Whole electrons as constraints: the fulminate ion (CNO⁻) as the C–N bond stretches, (10e, 9o)

The model geometry is linear, with these bond lengths in Å: C–N 1.19; N–O 1.24. From there C–N is set to r = 1.19, 2.4, 3 and 3.8 Å, the pieces moving rigidly. At each point H is the Coulomb Hamiltonian of 10 electrons in the 9 active orbitals of a ¹A₁ CASSCF/cc-pVDZ solution, with 6 inner orbitals (4 a₁, 1 b₁, 1 b₂) kept full. This finite model is defined by its integrals in double precision, and its lower bounds say nothing about the continuum.

The active orbitals are rotated to diagonalize their Löwdin population on one side of the bond, A (C), assigned to A if that exceeds ½, and made natural within each side. At 3.8 Å, A has orbitals 1, 2, 3 and 4 of these (C2v labels):
1 (a₁): C 2sσ
2 (b₁): C 2pπ
3 (b₂): C 2pπ
4 (a₁): C 2pσ
5 (a₁): σ on N; N 2s 65%, N 2p 15%
6 (a₁): σ(N–O); O 2p 53%, N 2p 42%
7 (b₁): π*(N–O); N 2p 75%, O 2p 23%
8 (b₂): π*(N–O); N 2p 75%, O 2p 23%
9 (a₁): σ*(N–O); N 2p 40%, O 2p 32%

E(r) is H's lowest singlet eigenvalue, in millihartree (mEh) from −167.237 hartree, and the stretching energy is E(3.8 Å) − E(1.19 Å). Do the density-matrix lower bounds share out fractions of an electron, and what does it buy to forbid that?

Energy bounds are rounded outwards (lower ones down, upper ones up). The gaps and percentages that follow come from the printed numbers.

⟨H⟩ is linear in the one- and two-electron density matrices (the moments), so its minimum under conditions that every state obeys is a lower bound, here certified in interval arithmetic. The minimizing moments are called the optimum. With annihilators a, occupations n = a†a and their total N, ⟨B†B⟩ ≥ 0 for any linear combination B of monomials aa (D), a†a† (Q) or a†a (G). For aaa (T1) or a†aa (T2), the three-electron terms cancel in ⟨B†B + BB†⟩ ≥ 0. The moments are spin-invariant, and obey the sum rules ⟨X(N − 10)⟩ = ⟨XS_z⟩ = 0 for X = 1 or a†a.

A count K, meaning a sum of occupations with integer coefficients, has integer eigenvalues, so ⟨(K − j)(K − j − 1)⟩ ≥ 0 for every whole j. This cut is linear in the moments. It says that if ⟨K⟩ has the fractional part f, then K's variance is at least f(1 − f), where G only asks for 0.

Full CI gives a numerically exact trial state Ψ, and a stretching energy of 298.713 mEh. Each lower bound below is followed by its gap to the trial energy, as a share of that. N_A counts the active electrons on A, and is listed by its mean and variance (rounded and uncertified). A ! marks a variance that no state could have.
r | E ≤ | N_A in Ψ | E ≥ by DQG | its N_A | E ≥ by DQG+T1+T2 | its N_A
1.19 Å | 0.437 | 4.771, 0.860 | −19.03 (6.5%) | 4.772, 0.818 | −0.454 (0.30%) | 4.771, 0.853
2.4 Å | 270.09 | 4.211, 0.185 | 236.2 (11%) | 4.326, 0.127 ! | 261.81 (2.8%) | 4.293, 0.145 !
3 Å | 290.796 | 4.028, 0.028 | 264.5 (8.8%) | 4.215, 0.024 ! | 279.45 (3.8%) | 4.201, 0.020 !
3.8 Å | 299.150 | 4.002, 0.002 | 269.6 (9.9%) | 4.229, 0.003 ! | 281.43 (5.9%) | 4.222, 0.001 !
So at 3.8 Å, DQG and DQG+T1+T2 share the charge between the sides as no state or mixture of states could.

At 3.8 Å, Ψ has the leading weights |211022110⟩ 0.964, |011222110⟩ 0.021, |211020112⟩ 0.0084, |111122110⟩ 0.0019 (digits are occupations), and the mean occupations 1.96, 1.00, 1.00, 0.05, 2.00, 1.98, 1.00, 1.00, 0.02. The DQG optimum has 1.94, 1.11, 1.11, 0.07, 1.99, 1.98, 0.89, 0.89, 0.02. A search over coefficients 0 and ±1 now adds, at first one at a time, cuts that are violated by over 0.001 (n with no arrow counts both spins). Each line describes the optimum under the cuts above it, only the first few are shown, and a sum marked ≈ was taken before rounding. From DQG, each line's cut is the best of up to six tried, except an opening one for N_A.

From DQG, where E ≥ 269.6:
K = N_A = n₁ + n₂ + n₃ + n₄ has the mean 1.940 + 1.108 + 1.108 + 0.072 ≈ 4.229 and, from its terms' variances and covariances, the variance 0.115 + 0.117 + 0.117 + 0.133 + 2(0.004 + 0.004 − 0.112 − 0.105 − 0.015 − 0.015) ≈ 0.003, below 0.229×0.771 = 0.177 (in Ψ, 4.002 and 0.002). Imposing ⟨(K − 4)(K − 5)⟩ ≥ 0 gives E ≥ 289.42, with 67% of the gap closed.
K = n₁↑ + n₈↑ + n₉↓ − n₁↓ − n₉↑ has the mean 0.500 and the variance 0.228, below 0.500×0.500 = 0.250 (in Ψ, 0.500 and 0.254). Imposing ⟨K(K − 1)⟩ ≥ 0 gives E ≥ 289.62, with 68% of the gap closed so far.
K = n₂↓ + n₃↓ + n₆↓ + n₈↓ − n₁↓ − n₄↓ − n₅↑ has the mean 0.493 and the variance 0.190, below 0.493×0.507 = 0.250 (in Ψ, 0.492 and 0.266). Imposing ⟨K(K − 1)⟩ ≥ 0 gives E ≥ 289.80, with 68% of the gap closed so far.
K = n₁↑ + n₇↑ − n₁↓ has the mean 0.500 and the variance 0.215, below 0.500×0.500 = 0.250 (in Ψ, 0.500 and 0.251). Imposing ⟨K(K − 1)⟩ ≥ 0 gives E ≥ 291.91, with 75% of the gap closed so far.

From DQG+T1+T2, where E ≥ 281.43:
K = N_A = n₁ + n₂ + n₃ + n₄ has the mean 4.222 and the variance 0.001, below 0.222×0.778 = 0.173 (in Ψ, 4.002 and 0.002). Imposing ⟨(K − 4)(K − 5)⟩ ≥ 0 gives E ≥ 299.086, with 99.6% of the gap closed.

At 2.4 Å, the orbitals are 1 [C 2sσ, a₁], 2 [C 2pπ, b₁], 3 [C 2pπ, b₂], 4 [C 2pσ, a₁], 5 [σ(N–O), a₁], 6 [σ on N, a₁], 7 [π*(N–O), b₁], 8 [π*(N–O), b₂] and 9 [σ*(N–O), a₁], with the first 4 on A. Ψ has the leading weights |211022110⟩ 0.750, |211121110⟩ 0.137, |221022010⟩ 0.032, |212022100⟩ 0.032, and the mean occupations 1.97, 1.03, 1.03, 0.18, 1.98, 1.84, 0.97, 0.97, 0.02. The DQG optimum has 1.95, 1.08, 1.08, 0.21, 1.98, 1.82, 0.92, 0.92, 0.03.

From DQG, where E ≥ 236.2:
K = N_A = n₁ + n₂ + n₃ + n₄ has the mean 1.945 + 1.085 + 1.085 + 0.212 ≈ 4.326 and, from its terms' variances and covariances, the variance 0.103 + 0.096 + 0.096 + 0.223 + 2(−0.008 − 0.008 − 0.089 − 0.041 − 0.025 − 0.025) ≈ 0.127, below 0.326×0.674 = 0.220 (in Ψ, 4.211 and 0.185). Imposing ⟨(K − 4)(K − 5)⟩ ≥ 0 gives E ≥ 244.3, with 24% of the gap closed.
K = n₁↑ + n₇↑ − n₁↓ has the mean 0.4805 and the variance 0.2401, below 0.4805×0.5195 = 0.2496 (in Ψ, 0.4854 and 0.2518). Imposing ⟨K(K − 1)⟩ ≥ 0 gives E ≥ 244.4, with 24% of the gap closed so far.
K = n₁↑ + n₈↑ − n₁↓ has the mean 0.481 and the variance 0.232, below 0.481×0.519 = 0.250 (in Ψ, 0.485 and 0.252). Imposing ⟨K(K − 1)⟩ ≥ 0 gives E ≥ 245.2, with 27% of the gap closed so far.
K = n₁↑ + n₃↓ − n₁↓ has the mean 0.5213 and the variance 0.2473, below 0.5213×0.4787 = 0.2495 (in Ψ, 0.5149 and 0.2520). Imposing ⟨K(K − 1)⟩ ≥ 0 gains next to nothing.
K = n₁↑ + n₂↓ − n₁↓ has the mean 0.5217 and the variance 0.2455, below 0.5217×0.4783 = 0.2495 (in Ψ, 0.5149 and 0.2520). Imposing ⟨K(K − 1)⟩ ≥ 0 gives E ≥ 245.5, with 27% of the gap closed so far.

From DQG+T1+T2, where E ≥ 261.81:
K = N_A = n₁ + n₂ + n₃ + n₄ has the mean 4.293 and the variance 0.145, below 0.293×0.707 = 0.207 (in Ψ, 4.211 and 0.185). Imposing ⟨(K − 4)(K − 5)⟩ ≥ 0 gives E ≥ 264.78, with 36% of the gap closed.

The lower bounds after up to 77 such cuts each (at most 12 a round), with the share of each gap that the cut for N_A alone closes, and that all of them close (– if the search found none violated by over 0.001, or there was no gap):
r | DQG and cuts | N_A alone | all cuts | DQG+T1+T2 and cuts | N_A alone | all cuts
1.19 Å | −19.03 (6.5%) | – | – | −0.454 (0.30%) | – | –
2.4 Å | 245.5 (8.2%) | 24% (E ≥ 244.3) | 27% | 264.78 (1.8%) | 36% (E ≥ 264.78) | 36%
3 Å | 280.11 (3.6%) | 52% (E ≥ 278.16) | 59% | 290.203 (0.20%) | 95% (E ≥ 290.203) | 95%
3.8 Å | 293.11 (2.0%) | 67% (E ≥ 289.42) | 80% | 299.086 (0.021%) | 99.6% (E ≥ 299.086) | 99.6%

At 3.8 Å, DQG with cuts (35 s, the whole search included) is tighter than DQG+T1+T2 without (11 s). In this orbital space the stretching energy is at least 269.6 − 0.437 = 269.163 mEh by DQG, and at least 299.086 − 0.437 = 298.649 by DQG+T1+T2 and cuts.